Handy–Bessis bounds for the well 0.5 exp(4x) + 8 exp(3x) + 0.1 exp(−2x)

A particle on the whole line has H = p² + V, with V = 0.5 exp(4x) + 8 exp(3x) + 0.1 exp(−2x) and ħ = 2m = 1. Bound the lowest level, E₀.

Bounds, including derived ones, are rounded outwards (lower ones down, upper ones up). Widths come from the printed numbers.

In z = eˣ the potential is 0.5z⁴ + 8z³ + 0.1z⁻², and a prime is d/dx = z d/dz. The lowest state has no node, so μₜ = ∫zᵗψ dx are the moments of a positive measure. For a test function h, (H − E)h = R with
  R = −h″ + (0.5z⁴ + 8z³ + 0.1z⁻² − E)h.
At E = E₀, ∫Rψ dx = 0. Taking h = zᵗ for any integer t gives
  0.5μₜ₊₄ + 8μₜ₊₃ − [t² + E]μₜ + 0.1μₜ₋₂ = 0
With μ₀ = 1, in terms of E, μ₁, μ₋₁, μ₂, μ₋₂ and μ₃,
  μ₄ = 2E − 0.2μ₋₂ − 16μ₃
  μ₋₃ = 10μ₋₁ + 10Eμ₋₁ − 80μ₂ − 5μ₃
  μ₅ = −32E + 2μ₁ + 2Eμ₁ − 0.2μ₋₁ + 3.2μ₋₂ + 256μ₃
  μ₋₄ = −80μ₁ − 5μ₂ + 40μ₋₂ + 10Eμ₋₂

Their Hankel matrix must be positive, also when weighted by z. Where that fails, some h has R > 0, which the integral above forbids at E₀. At E = 2.6,
  h = 100000z² − 300000z + 273000 − 48300z⁻¹ + 3500z⁻² − 100z⁻³ + z⁻⁴
  h″ = 400000z² − 300000z − 48300z⁻¹ + 14000z⁻² − 900z⁻³ + 16z⁻⁴
  R = 50000z⁶ + 650000z⁵ − 2263500z⁴ + 2159850z³ − 1044650z² + 1107950z − 700599.5 + 143888z⁻¹ + 4200z⁻² − 3670z⁻³ + 331.4z⁻⁴ − 10z⁻⁵ + 0.1z⁻⁶
R is positive for z > 0, with minimum 1200 at z ≈ 0.361. As h > 0 too, the local energy E + R/h exceeds E, and E₀ > 2.6 (Barta).
At E = 3.8,
  h = 1000000z³ − 4000000z² + 6100000z − 3864000 + 806600z⁻¹ − 79000z⁻² + 4000z⁻³ − 100z⁻⁴ + z⁻⁵
  h″ = 9000000z³ − 16000000z² + 6100000z + 806600z⁻¹ − 316000z⁻² + 36000z⁻³ − 1600z⁻⁴ + 25z⁻⁵
  R = 500000z⁷ + 6000000z⁶ − 28950000z⁵ + 46868000z⁴ − 43308700z³ + 37613300z² − 29810000z + 14315150 − 3262479.5z⁻¹ + 229808z⁻² + 29460z⁻³ − 5920z⁻⁴ + 371.2z⁻⁵ − 10z⁻⁶ + 0.1z⁻⁷
R is positive for z > 0, with minimum 2800 at z ≈ 0.207. Here h changes sign at z ≈ 0.0873 and 1.08. Kept only where h < 0, so that hR < 0, the test function is a trial state of energy below E, so E₀ < 3.8.
The table has the best bounds found as more moments are used, each with an exactly checked h. Diagonalization guides the search for E. The interval's width is relative to the first excitation energy, E₁ − E₀ ≈ 4.83.

moments | matrix size | E₀ | width | seconds
z⁻³ to z³ | 4 | ≥ 0.1 | — | 0.03
z⁻⁴ to z⁴ | 5 | ≥ 1.4 | — | 0.04
z⁻⁵ to z⁵ | 6 | ≥ 1.4 | — | 0.05
z⁻⁶ to z⁶ | 7 | [2.7, 15.7] | 2.7 | 0.07
z⁻⁷ to z⁷ | 8 | [2.7, 3.65] | 0.20 | 0.07
z⁻⁸ to z⁸ | 9 | [3.24, 3.65] | 0.085 | 0.08
z⁻¹⁰ to z¹⁰ | 11 | [3.304, 3.354] | 0.010 | 0.1
z⁻¹² to z¹² | 13 | [3.3169, 3.326] | 0.0019 | 0.2
z⁻¹⁴ to z¹⁴ | 15 | [3.32026, 3.3216] | 2.8×10⁻⁴ | 0.2
z⁻¹⁶ to z¹⁶ | 17 | [3.32065, 3.32091] | 5.4×10⁻⁵ | 0.4

With moments from z⁻⁸ to z⁸: without the matrix weighted by z, only E₀ ≥ 0.8 is found.

Let E* be the lowest level for V = 0.5 exp(4x) + 4 exp(3x) + 0.1 exp(−2x). With test functions h,
  R = −h″ + (0.5z⁴ + 4z³ + 0.1z⁻² − E)h
  0.5μₜ₊₄ + 4μₜ₊₃ − [t² + E]μₜ + 0.1μₜ₋₂ = 0
  μ₄ = 2E − 0.2μ₋₂ − 8μ₃
  μ₋₃ = 10μ₋₁ + 10Eμ₋₁ − 40μ₂ − 5μ₃
  μ₅ = −16E + 2μ₁ + 2Eμ₁ − 0.2μ₋₁ + 1.6μ₋₂ + 64μ₃
At E = 2.2,
  h = 100000z² − 300000z + 291000 − 52000z⁻¹ + 3800z⁻² − 100z⁻³ + z⁻⁴
  h″ = 400000z² − 300000z − 52000z⁻¹ + 15200z⁻² − 900z⁻³ + 16z⁻⁴
  R = 50000z⁶ + 250000z⁵ − 1054500z⁴ + 1138000z³ − 826100z² + 975150z − 630599.5 + 136404z⁻¹ + 5540z⁻² − 4080z⁻³ + 361.8z⁻⁴ − 10z⁻⁵ + 0.1z⁻⁶
R is positive for z > 0, with minimum 170 at z ≈ 0.431. Also h > 0, so E* > 2.2.
Moments from z⁻¹⁶ to z¹⁶ put E* in [2.83330, 2.83363], and E* − E₀ in [−0.48761, −0.48702].